Completing the square for a Coulomb-plus-quadratic potential in three dimensions

(a) A particle in three dimensions has H = −∇² + V with V = r² − 2/r (ħ²/2m = 1). E₀ is its lowest energy with angular momentum ℓ = 2. Bound E₀ from below by factorizing H, and from above by a trial state.
(b) As in (a), with V = r² − 16/r.

Bounds are rounded outwards (lower ones down, upper ones up). Gaps, and the percentages by which bounds miss, come from the rounded numbers as printed.

(a) Writing ψ = r²Yf(r), with Y a spherical harmonic, makes f a radial function in 7 dimensions, with ∇²f = f″ + 6f′/r and weight r⁶.

For real W(r), integrating ‖f′ + Wf‖² by parts gives H = A†A + U, with A = d/dr + W and U = V + div W − W², where div W = W′ + 6W/r (it is enough to treat f that vanish near r = 0). As A†A ≥ 0, E₀ ≥ inf U, and a number lies under U if the difference can be written with no negative term.

With W = a, U = r² − a² + (6a − 2)/r, and inf U is largest near a = 1.82. For W = 2,
  div W = 12/r and W² = 4
  U = r² − 4 + 10/r
  r(U − 19/4) = r³ − 35r/4 + 10 = r(r − 7/4)² + (7/2)(r − 27/16)² + 17/512 ≥ 0
so E₀ ≥ 19/4 = 4.75.

With W = br + a, U = (1 − b²)r² − 2abr + 7b − a² + (6a − 2)/r, and inf U is largest near a = 0.333 and b = 0.911. For W = 11r/12 + 1/3,
  div W = 77/12 + 2/r and W² = 121r²/144 + 11r/18 + 1/9
  U = 23r²/144 − 11r/18 + 227/36
  U − 1579/276 = 23r²/144 − 11r/18 + 121/207 = (23/144)(r − 44/23)² ≥ 0
so E₀ ≥ 1579/276 > 5.721.

Upper bound. The mean energy of any trial state is at least E₀. The state f = e^(−a²r²/2) has ⟨rⁿ⁺²⟩/⟨rⁿ⟩ = (n + 7)/(2a²) and ⟨r⟩ = 16/(5√π·a), and kinetic energy 7a²/2. So ⟨H⟩ = 7a²/2 + 7/(2a²) − 32a/(15√π), which has a minimum near a = 1.05, and a = 21/20 gives E₀ ≤ 3087/800 + 200/63 − 56/(25√π) < 5.770.

So 5.721 ≤ E₀ ≤ 5.770, a gap of 1.3% of the kinetic energy (3.83). Numerically (uncertified) E₀ ≈ 5.7645. On the same scale the lower bounds 4.750 and 5.721 miss it by 26% and 1.1%, and the upper by 0.14%. In the numerical state, and for the last W, ⟨A†A⟩ makes up 1% of E₀ − 1579/276 and ⟨U − 1579/276⟩ the other 99%.

(b) With W = a, U = r² − a² + (6a − 16)/r, and inf U is largest near a = 3.00. For W = 3,
  div W = 18/r and W² = 9
  U = r² − 9 + 2/r
  r(U + 6) = r³ − 3r + 2 = (r − 1)²(r + 2) ≥ 0
so E₀ ≥ −6.

With W = br + a, U = (1 − b²)r² − 2abr + 7b − a² + (6a − 16)/r, and inf U is largest near a = 2.67 and b = 0.368. For W = r/3 + 8/3,
  div W = 7/3 + 16/r and W² = r²/9 + 16r/9 + 64/9
  U = 8r²/9 − 16r/9 − 43/9
  U + 17/3 = 8r²/9 − 16r/9 + 8/9 = (8/9)(r − 1)² ≥ 0
so E₀ ≥ −17/3 > −5.667.

With W = kr + b + a/r, U = (1 − k²)r² − 2bkr − 2ak − b² + 7k + (−2ab + 6b − 16)/r + (5a − a²)/r², and inf U is largest near a = 0.0891, b = 2.38 and k = 0.559. For W = 9r/16 + 19/8 + 3/(32r),
  div W = 63/16 + 57/(4r) + 15/(32r²) and W² = 81r²/256 + 171r/64 + 1471/256 + 57/(128r) + 9/(1024r²)
  U = 175r²/256 − 171r/64 − 463/256 − 281/(128r) + 471/(1024r²)
  r²(U + 111/20) = 175r⁴/256 − 171r³/64 + 4789r²/1280 − 281r/128 + 471/1024 = (r − 3/5)²[(175/256)(r − 237/175)² + 18421/940800] + (1/11760)(r − 171/40)² ≥ 0
so E₀ ≥ −111/20 = −5.55.

Upper bound. The state f = e^(−ar) has ⟨rⁿ⁺¹⟩/⟨rⁿ⟩ = (n + 7)/(2a), and kinetic energy a². So ⟨H⟩ = a² + 14/a² − 16a/3, which has a minimum near a = 3.13, and a = 3 gives E₀ ≤ 9 + 14/9 − 16 = −49/9 < −5.444.

A more flexible state does better. Take f = (1 + 9r/4)φ with φ = e^(−15r/4), so that f′/φ = −135r/16 − 3/2. Averaging over the normalized φ², ⟨rⁿ⁺¹⟩/⟨rⁿ⟩ = 2(n + 7)/15, so ⟨1/r⟩ = 5/4, ⟨r⟩ = 14/15, ⟨r²⟩ = 224/225, ⟨r³⟩ = 448/375 and ⟨r⁴⟩ = 1792/1125. Then
  norm = ⟨81r²/16 + 9r/2 + 1⟩ = 126/25 + 21/5 + 1 = 256/25
  kinetic = ⟨18225r²/256 + 405r/16 + 9/4⟩ = 567/8 + 189/8 + 9/4 = 387/4
  potential = ⟨81r⁴/16 + 9r³/2 + r² − 81r − 72 − 16/r⟩ = 1008/125 + 672/125 + 224/225 − 378/5 − 72 − 20 = −34462/225
and E₀ ≤ (387/4 − 34462/225)/(256/25) = −50773/9216 < −5.509.

So −5.550 ≤ E₀ ≤ −5.509, a gap of 0.43% of the kinetic energy (9.63). Numerically (uncertified) E₀ ≈ −5.5185. On the same scale the lower bounds −6.000, −5.667 and −5.550 miss it by 5.0%, 1.5% and 0.33%, and the upper bounds −5.444 and −5.509 by 0.77% and 0.099%. In the numerical state, and for the last W, ⟨A†A⟩ makes up 1% of E₀ + 111/20 and ⟨U + 111/20⟩ the other 99%.